Can one electron bind six equal nuclei as a triangle with its edges' midpoints? Bounding the critical charge with a few certificates

An electron moves around these fixed nuclei, whose positions in bohr are R times these (x, y, z):
  1: charge 1 at (1.15, 0, 0)
  2: charge 1 at (−0.58, 1, 0)
  3: charge 1 at (−0.58, −1, 0)
  4: charge 1 at (0.29, 0.5, 0)
  5: charge 1 at (−0.58, 0, 0)
  6: charge 1 at (0.29, −0.5, 0)
E(R) is the ground-state energy. In atomic units, without the constant repulsion between the nuclei, H = −∇²/2 + V, where V is the sum over the nuclei of −(charge)/(distance from the nucleus). Write Δ for ∇².

The nuclei repel with an energy C/R, where C, the sum of their inverse distances at R = 1, is just over 12.229. If every nucleus has charge Z ≤ 2 instead, and all distances are divided by Z, the total energy is Z²(E(R) + ZC/R). An atom and bare nuclei far apart have −Z²/2. So the shape is bound only if
  ZC < −R(E(R) + 1/2).
Variational calculations with many Gaussians find the right side largest near R = 2.8, where E ≈ −2.3289 makes it 5.121 (computed). So the condition can be met up to about Z = 0.419. The task is to prove, without a basis set, that the right side is at most K = 5.3 for every R up to 10.

A few values of R are enough. With lengths in units of R, R²H is the kinetic energy plus R times a fixed potential, so R²E(R) is a minimum of linear functions of R. It is therefore concave, and lies above its chords. It is 0 at R = 0. The claim is that it lies above the parabola −R²/2 − KR. If a proved bound E ≥ e puts it above by a margin
  m = R²(1/2 + e) + KR,
call √(2m) that point's radius. The chord between two points R₁ < R₂ stays above the parabola if R₂ − R₁ is at most the sum of their radii, since the tangent from each point touches the parabola one radius away. So it is enough to cover the range from 0 to 10 with intervals of these radii, the last of them centred at 10 or beyond.

The local energy of φ = exp(−S) is
  W = Hφ/φ = V + ΔS/2 − |∇S|²/2.
For any state ψ, integration by parts gives ⟨ψ|H − W|ψ⟩ = ∫|∇ψ − ψ∇φ/φ|²/2 ≥ 0, so E ≥ inf W (Barta's inequality). Here S must be finite inside the region. It may have cusps, but no kink across a surface, which would add a delta function to W. “Proved” means that W ≥ the bound was verified for all configurations by interval arithmetic on boxes, with 1/r as a coordinate far away, and with each pole bounded through its coefficient. Proved bounds on E, and their radii, are rounded down.

Terms that are alike share a coefficient, and are written as sums:
  Σ is over all the nuclei
  Σ_A is over nuclei 1, 2 and 3
  Σ_B is over nuclei 4, 5 and 6
  Σ_K is over the pairs (1, 4), (1, 6), (2, 4), (2, 5), (3, 5) and (3, 6), 0.99R apart
  Σ_L is over the pairs (4, 5), (4, 6) and (5, 6), 1.0R apart
Inside a sum, a is the electron's distance from the first nucleus and b from the second. So |∇a| = 1 and Δa = 2/a, and c = ∇a·∇b is the cosine of the angle between the directions to the two nuclei. Also r² = x² + y² + z².

Each new term in S comes from a scan of simple ones, with constants sized from the charges and the variational calculation at that R. Every candidate in turn is added, with all the coefficients roughly optimized, and one is picked by how much of the gap to the computed E it closes, with a penalty for its length. The other candidates shown are sampled afterwards, favouring those that gain, but leaving out any that beat it or nearly tie.

Round 1. Try R = 0.8. There E ≈ −5.94 (computed), which would allow a radius of 1.2. With only the terms Σ_A(a) and Σ_B(a), S loses too much of the margin. Try about 35 candidates for another term, including these:
  term | best bound | radius
  ln(0.7 Σ_A(exp(−2a)) + Σ_B(exp(−2a))) | −6.07 | 1.2
  ln(Σ(exp(−a))) | −6.19 | 1.1
  ln(Σ(1/(3 + a)⁴)) | −6.32 | 1.0
Keep ln(0.7 Σ_A(exp(−2a)) + Σ_B(exp(−2a))).
With S = 0.35 Σ_A(a) + 0.2 Σ_B(a) − 0.7 ln(0.7 Σ_A(exp(−2a)) + Σ_B(exp(−2a))), E ≥ −6.12 is proved.
So m = 0.8²(1/2 − 6.12) + 5.3×0.8 ≈ 0.643, and the radius is at least 1.13, which reaches from 0 to 1.93. The intervals now reach R = 1.93.

Round 2. Step beyond the intervals by about the last radius, and try R = 3. There E ≈ −2.204 (computed), which would allow a radius of 1.1. The terms so far give at best −2.53 (computed), which loses too much of the margin. Try about 120 candidates for another term, including these:
  term | best bound | radius
  ln(2 Σ_A(exp(−0.8a)) + Σ_B(exp(−0.8a))) | −2.35 | none
  ln(0.5 Σ_A(exp(−0.8a)) + Σ_B(exp(−0.8a))) | −2.26 | 0.35
  ln(Σ(exp(−0.5a))) | −2.32 | none
Keep ln(0.5 Σ_A(exp(−0.8a)) + Σ_B(exp(−0.8a))). That is still too low, so try about 110 candidates for another term, including these:
  term | best bound | radius
  ln(5 + r²) | −2.250 | 0.55
  Σ_L(ab/(0.5 + a + b)) | −2.247 | 0.59
  Σ_B(a²/(5 + a)) | −2.243 | 0.65
  Σ_K(1/(a + b)) | −2.234 | 0.77
Keep Σ_K(1/(a + b)).
With S = 0.138 Σ_A(a) + 0.02 Σ_B(a) + 0.026 ln(0.7 Σ_A(exp(−2a)) + Σ_B(exp(−2a))) − 1.8 ln(0.5 Σ_A(exp(−0.8a)) + Σ_B(exp(−0.8a))) + 0.4 Σ_K(1/(a + b)), E ≥ −2.237 is proved.
So m = 3²(1/2 − 2.237) + 5.3×3 ≈ 0.267, and the radius is at least 0.73, which reaches from 2.27 to 3.73. That leaves a hole between 1.93 and 2.27.

Round 3. Try R = 2.1, inside the hole. There E ≈ −2.925 (computed), which would allow a radius of 0.93. The terms so far give at best −2.982 (computed), which loses too much of the margin. Try about 100 candidates for another term, including these:
  term | best bound | radius
  ln(Σ(1/(0.5 + a²))) | −2.971 | 0.68
  Σ_L((a − b)²) | −2.960 | 0.75
  ln(5 + r²) | −2.958 | 0.76
  ln(Σ(1/(3 + a²))) | −2.979 | 0.63
Keep ln(5 + r²).
With S = 0.11 Σ_A(a) − 0.1 Σ_B(a) − 0.005 ln(0.7 Σ_A(exp(−2a)) + Σ_B(exp(−2a))) − 2.3 ln(0.5 Σ_A(exp(−0.8a)) + Σ_B(exp(−0.8a))) + 0.15 Σ_K(1/(a + b)) + 0.4 ln(5 + r²), E ≥ −2.964 is proved.
So m = 2.1²(1/2 − 2.964) + 5.3×2.1 ≈ 0.264, and the radius is at least 0.72, which reaches from 1.38 to 2.82. The intervals now reach R = 3.73.

Round 4. Step beyond the intervals by about the last radius, and try R = 4.4. There E ≈ −1.628 (computed), which would allow a radius of 1.7.
With S = 0.11 Σ_A(a) + 0.033 Σ_B(a) + 0.03 ln(0.7 Σ_A(exp(−2a)) + Σ_B(exp(−2a))) − 1.5 ln(0.5 Σ_A(exp(−0.8a)) + Σ_B(exp(−0.8a))) + 0.7 Σ_K(1/(a + b)) + 0.02 ln(5 + r²), E ≥ −1.668 is proved.
So m = 4.4²(1/2 − 1.668) + 5.3×4.4 ≈ 0.708, and the radius is at least 1.18, which reaches from 3.22 to 5.58. The intervals now reach R = 5.58.

Round 5. Step beyond the intervals by about the last radius, and try R = 6.6. There E ≈ −1.214 (computed), which would allow a radius of 2.8.
With S = 0.03 Σ_A(a) + 0.03 Σ_B(a) + 0.019 ln(0.7 Σ_A(exp(−2a)) + Σ_B(exp(−2a))) − 1.3 ln(0.5 Σ_A(exp(−0.8a)) + Σ_B(exp(−0.8a))) + 0.2 Σ_K(1/(a + b)) + 0.04 ln(5 + r²), E ≥ −1.259 is proved.
So m = 6.6²(1/2 − 1.259) + 5.3×6.6 ≈ 1.92, and the radius is at least 1.95, which reaches from 4.65 to 8.55. The intervals now reach R = 8.55.

Round 6. The end of the range needs a certificate of its own, so try R = 10. There E ≈ −0.959 (computed), which would allow a radius of 3.8.
With S = −0.026 Σ_A(a) − 0.02 Σ_B(a) + 0.016 ln(0.7 Σ_A(exp(−2a)) + Σ_B(exp(−2a))) − 1.2 ln(0.5 Σ_A(exp(−0.8a)) + Σ_B(exp(−0.8a))) − 5 Σ_K(1/(a + b)) + 0.1 ln(5 + r²), E ≥ −0.983 is proved.
So m = 10²(1/2 − 0.983) + 5.3×10 ≈ 4.70, and the radius is at least 3.06, which reaches from 6.94 to 13.06. The intervals now reach R = 13.06.

These 6 certificates prove E(R) ≥ −1/2 − 5.3/R for all R ≤ 10. So at none of those sizes can one electron bind this shape if 0.434 ≤ Z ≤ 2, where the lower end is just over K/C. In particular, H₆⁵⁺ is not bound in this shape at any of these sizes.